Certifying the spin gap of a complete bipartite graph of 2 and 5 sites in the attractive Hubbard model

The seven sites have one orbital each, and the 10 bonds are 2–3, 1–3, 1–4, 1–5, 1–6, 1–7, 2–4, 2–5, 2–6 and 2–7. The Hamiltonian is H = −t Σ hᵢⱼ + U Σ nᵢ↑nᵢ↓, where hᵢⱼ = Σσ (c†ᵢσ cⱼσ + h.c.) hops along a bond. Here t = 1 and U = −4, so energies are in units of t.

For six electrons in this finite lattice model, E(S) is the lowest energy with total spin S. Which spin lies lowest, and by how much?

Bounds are rounded outwards (lower ones down, upper ones up). Gaps and percentages come from the rounded numbers.

The one-electron levels are ±3.162 and 0 (five times), so six free electrons leave an open shell, with four in the five orbitals at 0. Lieb's theorem for attraction gives a singlet ground state, but not the size of the gap.

S | multiplets | free electrons | E(S) ≤ (numerical eigenvector)
0 | 490 | −6.32 | −15.847
1 | 588 | −6.32 | −13.209
2 | 140 | −6.32 | −9.645
3 | 7 | −3.16 | −3.162

The trial states suggest Δ = E(1) − E(0) ≈ 2.638, but a positive lower bound on Δ needs a lower bound on E(1) above −15.847. We minimize ⟨H⟩ over moments for which ⟨A†B⟩ is a positive semidefinite matrix, and verify the dual solution in interval arithmetic. The sector enters as ⟨A†Z⟩ = 0 for Z = Σnᵢ − 6 and the total Sᶻ − S and S⁺, which annihilate a multiplet's top state. Moments are averaged over the 240 permutations of the sites that preserve H. Rung 0 draws A and B from 1, cᵢσ, nᵢ, nᵢ↑nᵢ↓, cᵢ↑cᵢ↓ and the spins Sᵢ, and each later rung adds a family, all together with adjoints, spin-rotated images and i ↔ j.

rung | added | moments | seconds | E(0) ≥ | E(1) ≥ | Δ ≥ | Δ ≤
0 | – | 23 and 39 | 0.07 | −18.325 | −14.325 | 1.522 | 5.116
1 | nᵢ↓cᵢ↑ on the 7 sites | 30 and 53 | 0.08 | −16.606 | −13.676 | 2.171 | 3.397
2 | c†ⱼ↓cᵢ↑cᵢ↓ on the 10 bonds | 47 and 85 | 0.1 | −16.477 | −13.540 | 2.307 | 3.268
3 | nᵢcⱼ↑ on the 10 bonds | 68 and 123 | 0.2 | −15.933 | −13.358 | 2.489 | 2.724
4 | c†c and cc on all 21 pairs (the D, Q and G conditions) | 83 and 158 | 0.4 | −15.874 | −13.233 | 2.614 | 2.665
5 | c†ₖ↓cᵢ↑cᵢ↓ on the 11 pairs i, k two bonds apart | 91 and 175 | 0.5 | −15.861 | −13.217 | 2.630 | 2.652

Rung 0 is the first to prove Δ > 0, and the last bracket is 0.83% as wide as the expected gap. For the other spins, rung 0 without the condition on S⁺ gives E(S) ≥ −10.325 for all S ≥ 2. So the ground state is a singlet, and these bounds put every other spin at least 2.630 higher. Here the sectors are small enough for verified Cholesky factorizations of H − E. With the numerical eigenvectors they give −15.8472 ≤ E(0) ≤ −15.8471 and −13.2100 ≤ E(1) ≤ −13.2099, so 2.6371 ≤ Δ ≤ 2.6373. The differences of each rung's two lower bounds, 2.930, 2.937, 2.575, 2.641 and 2.644 from rung 1 on, are only estimates. At rung 5, a rotation-invariant mixture with only ⟨S²⟩ ≥ 2 has 91 moments and gives E(1) ≥ −15.084, a loss of 1.867. Keeping Sᶻ = 1 but dropping the condition on S⁺ gives −13.223, a loss of 0.006.

Some uncertified moments at rung 5, beside the symmetry-averaged trial states', are:

moment | S = 0, optimum | S = 0, trial | S = 1, optimum | S = 1, trial
⟨Sᶻ₁⟩ | 0.000 | 0.000 | 0.248 | 0.251
⟨Sᶻ₃⟩ | 0.000 | 0.000 | 0.101 | 0.100
⟨h₁₃⟩ | 0.563 | 0.562 | 0.583 | 0.583
electrons per orbital at −3.162 | 1.885 | 1.884 | 1.905 | 1.905
electrons per orbital at 0.000 | 0.802 | 0.802 | 0.807 | 0.807
electrons per orbital at 3.162 | 0.104 | 0.105 | 0.061 | 0.062

For other values of U the first rungs give these lower bounds on Δ.

U | E(0) ≤ | E(1) ≤ | difference | rung 1 | rung 2 | rung 3 | rung 4 | rung 5
−8 | −26.543 | −20.800 | 5.743 | 5.221 | 5.409 | 5.568 | 5.711 | 5.733
−2 | −10.896 | −9.613 | 1.283 | 0.946 | 1.027 | 1.170 | 1.270 | 1.277
1 | −5.682 | −5.671 | 0.011 | −0.340 | −0.336 | −0.292 | −0.046 | −0.045
2 | −5.181 | −5.150 | 0.031 | −0.582 | −0.577 | −0.507 | −0.100 | −0.095
4 | −4.474 | −4.435 | 0.039 | −0.901 | −0.894 | −0.791 | −0.238 | −0.227
8 | −3.724 | −3.758 | −0.034 | −1.229 | −1.215 | −1.031 | −0.442 | −0.431
16 | −3.154 | −3.315 | −0.161 | −1.385 | −1.374 | −1.070 | −0.671 | −0.643